A two-dimensional donor with Rashba and Dresselhaus couplings, in a Zeeman field

In effective atomic units, H = ½p² + 1.5σ_xp_y − ½σ_yp_x − 0.1σ_z − 1/r, with Pauli matrices σ. The Rashba and Dresselhaus constants are 1 and 0.5, with x along [110]. Enclose E, the lowest level with J_z = L_z + σ_z/2 ≡ −1/2 mod 2, in the 2D continuum.

Bounds, including intermediate ones, are rounded outwards (lower ones down, upper ones up). Gaps and percentages come from the printed numbers.

Without the attraction, H₀ has the lowest band ½p² − √((1.5p_y)² + (½p_x)² + 0.1²). At its minimum the spin makes an angle with the field whose cosine is 2/45, and the energy is E₀ = −1.5²/2 − 0.1²/4.5 ≈ −1.12722.

Absorbing the coupling into a matrix gauge field costs at most (0.25 + 2.25)/2, so the diamagnetic inequality gives E ≥ −2 − 1.25 − 0.1 = −3.35. Giving 0.285p² to the attraction puts its lowest level in this sector, n = 1/2, at −2/0.57. Then the band of H₀ − 0.285p² starts at −1.5²/0.86 − 0.43·0.1²/4.5 ≥ −2.618. Together, E ≥ −6.127. From above, the trial function e^(−λr) with n, m, spin = 1/2, 0, ↓ has ⟨H⟩ = 0.5λ² − 2λ + 0.1, and λ = 2 gives E ≤ −1.9.

To prove E ≥ ε, show that H − ε has no negative eigenvalue. For a share t of the kinetic energy, write H − ε = [t(p² + λ²)/2 − 1/r] + W. The bracket is diagonal in the Sturmians, which are Coulomb functions with the common exponent λ and ⟨1/r⟩ = 1. Its entries are tλn − 1, with n = radial nodes + |m| + ½, so only the first few are negative. If W ≥ 0, then W ≥ WP(PWP)⁻¹PW for any projector P (Aronszajn), and with P on a few Sturmians that leaves a finite matrix. For one function φ, with w = ⟨s, Wφ⟩ on each Sturmian s, the determinant changes sign, so that one negative eigenvalue is lifted, if ⟨φ, Wφ⟩ + Σw²/(tλn − 1) < 0. Sturmians left out of a table have w = 0.

Take t = 0.49, λ = 2.5 and ε = −3.74. Then the band of H₀ − 0.245p² starts at −1.5²/1.02 − 0.51·0.1²/4.5 ≥ −2.20702. That is at least ε + tλ²/2 = −2.20875, so W ≥ 0. For the single Sturmian φ with n, m, spin = 1/2, 0, ↓,
  Wφ = [0.6375/r + 0.615 + 1.5σ_xp_y − ½σ_yp_x − 0.1σ_z]φ.
The table has each operator's element between s and φ at λ = 1. By scaling, w is their sum with the weights 0.615/2.5 = 0.246, 1.5, −0.5 and −0.1/2.5 = −0.04, plus 0.6375 for s = φ.
s (n, m, spin) | overlap | σ_xp_y | σ_yp_x | σ_z | w | tλn − 1 | w²/(tλn − 1)
1/2, 0, ↓ | 1/2 | 0 | 0 | −1/2 | 0.7805 | −0.3875 | −1.572
3/2, 0, ↓ | −1/2 | 0 | 0 | 1/2 | −0.1430 | 0.8375 | 0.02442
3/2, 1, ↑ | 0 | √2/4 | √2/4 | 0 | 0.3536 | 0.8375 | 0.1493
3/2, −1, ↑ | 0 | −√2/4 | √2/4 | 0 | −0.7071 | 0.8375 | 0.5970
The last column and ⟨φ, Wφ⟩ = 0.7805 add up to −0.021 < 0. That lifts the bracket's only negative entry, so E ≥ −3.74.

A mixture φ = Σ c·s does better, at t = 0.41, λ = 2.5 and ε = −3.28. Then the band of H₀ − 0.205p² starts at −1.5²/1.18 − 0.59·0.1²/4.5 ≥ −1.90810. That covers ε + tλ²/2 = −1.99875. With ⟨X⟩ for ⟨s, Xφ⟩ at λ = 2.5,
  w = ⟨s, Wφ⟩ = 1.475·n·c + 0.155⟨1⟩ + 1.5⟨σ_xp_y⟩ − 0.5⟨σ_yp_x⟩ − 0.1⟨σ_z⟩.
s (n, m, spin) | c | ⟨1⟩ | ⟨σ_xp_y⟩ | ⟨σ_yp_x⟩ | ⟨σ_z⟩ | w | tλn − 1 | w²/(tλn − 1)
1/2, 0, ↓ | 10 | 2.0000 | −1.0607 | 0.35355 | −2.0000 | 6.1172 | −0.4875 | −76.759
3/2, 0, ↓ | 0 | −2.0000 | 0 | 0 | 2.0000 | −0.51000 | 0.5375 | 0.484
3/2, 1, ↑ | −1 | −0.60000 | 3.5355 | 3.5355 | −0.60000 | 1.2900 | 0.5375 | 3.0960
3/2, −1, ↑ | 2 | 1.2000 | −3.5355 | 3.5355 | 1.2000 | −2.5800 | 0.5375 | 12.384
5/2, 0, ↓ | 0 | 0 | 1.0607 | −0.35355 | 0 | 1.7678 | 1.5625 | 2.0001
5/2, 1, ↑ | 0 | 0.34641 | 0 | 0 | 0.34641 | 0.019053 | 1.5625 | 2.32e-4
5/2, −1, ↑ | 0 | −0.69282 | 0 | 0 | −0.69282 | −0.038105 | 1.5625 | 9.29e-4
5/2, 2, ↓ | 0 | 0 | −0.86603 | 0.86603 | 0 | −1.7321 | 1.5625 | 1.9201
5/2, −2, ↓ | 0 | 0 | −1.7321 | −1.7321 | 0 | −1.7321 | 1.5625 | 1.9201
Here Σ cw = 54.72 and the last column sums to −54.95. Their total is negative, so E ≥ −3.28.

Now P takes all Sturmians with n ≤ N. The upper bound is Rayleigh–Ritz's in the same shells, with its own λ, and both are checked in interval arithmetic.
N | functions | λ | t | lower | upper | gap/binding | seconds, given λ
1/2 | 1 | 2.7 | 0.45 | −3.74 | −1.9 | 0.91 | 0.009
3/2 | 4 | 2.5 | 0.41 | −3.25 | −2.97 | 0.14 | 0.009
5/2 | 9 | 2.5 | 0.4 | −3.157 | −3.116 | 0.020 | 0.009
9/2 | 25 | 2.5 | 0.4 | −3.14300 | −3.14228 | 3.6e-4 | 0.01
13/2 | 49 | 2.5 | 0.4 | −3.1427771 | −3.1427660 | 5.5e-6 | 0.01
19/2 | 100 | 2.5 | 0.4 | −3.142773844 | −3.142773824 | 9.9e-9 | 0.02
With E₀ = −2029/1800, the binding energy obeys 2.015551601 ≤ E₀ − E ≤ 2.015551622, and relative gaps use its lower end. The earlier lower bounds fall short of the best upper one by 10% (diamagnetic inequality), 148% (shared kinetic energy), 30% (one-function projection) and 6.8% (mixture).

Perturbation theory from −2 adds 0.1 at first order, and −1.25 (|m| = 1) at second order. Its total, −3.15000, is below the best lower bound by 0.36% of the binding energy.

Keeping only the lowest angular momenta, at N = 9/2 and the same λ, with t searched afresh:
max abs(m) | its weight in ψ at N = 19/2 (uncertified) | lower | upper
0 | 0.7105 | −3.70 | −1.8
1 | 0.2577 | −3.221 | −3.02
2 | 0.0276 | −3.1522 | −3.126
3 | 0.0038 | −3.1438 | −3.1409

The best Ritz function's moments (uncertified), with the first trial's in brackets, are ⟨1/r⟩ ≈ 4.01 (4.00), ⟨r⟩ ≈ 0.498 (0.500), ⟨σ_xp_y⟩ ≈ −1.49 (0), ⟨σ_yp_x⟩ ≈ 0.276 (0) and ⟨σ_z⟩ ≈ −0.477 (−1.00).

Varying a factor on the coupling:
factor | E₀ | binding at least | at most
0.3 | −0.1259 | 1.8941 | 1.8942
0.7 | −0.5558 | 1.9718 | 1.9720
1 | −2029/1800 | 2.0155 | 2.0156
1.4 | −2.206 | 2.0562 | 2.0563

The sector's lowest level of H + gσ_z is concave in g, and its slope is the mean ⟨σ_z⟩. So the chords between lower bounds at ±g and E ≤ −3.142773824 enclose that mean.
g | lower at g | lower at −g | mean ≥ | ≤
0.03 | −3.157228688 | −3.128614043 | −0.4819 | −0.4719
0.003 | −3.144206141 | −3.141344497 | −0.47744 | −0.47644
0.0003 | −3.142916941 | −3.142630776 | −0.47706 | −0.47682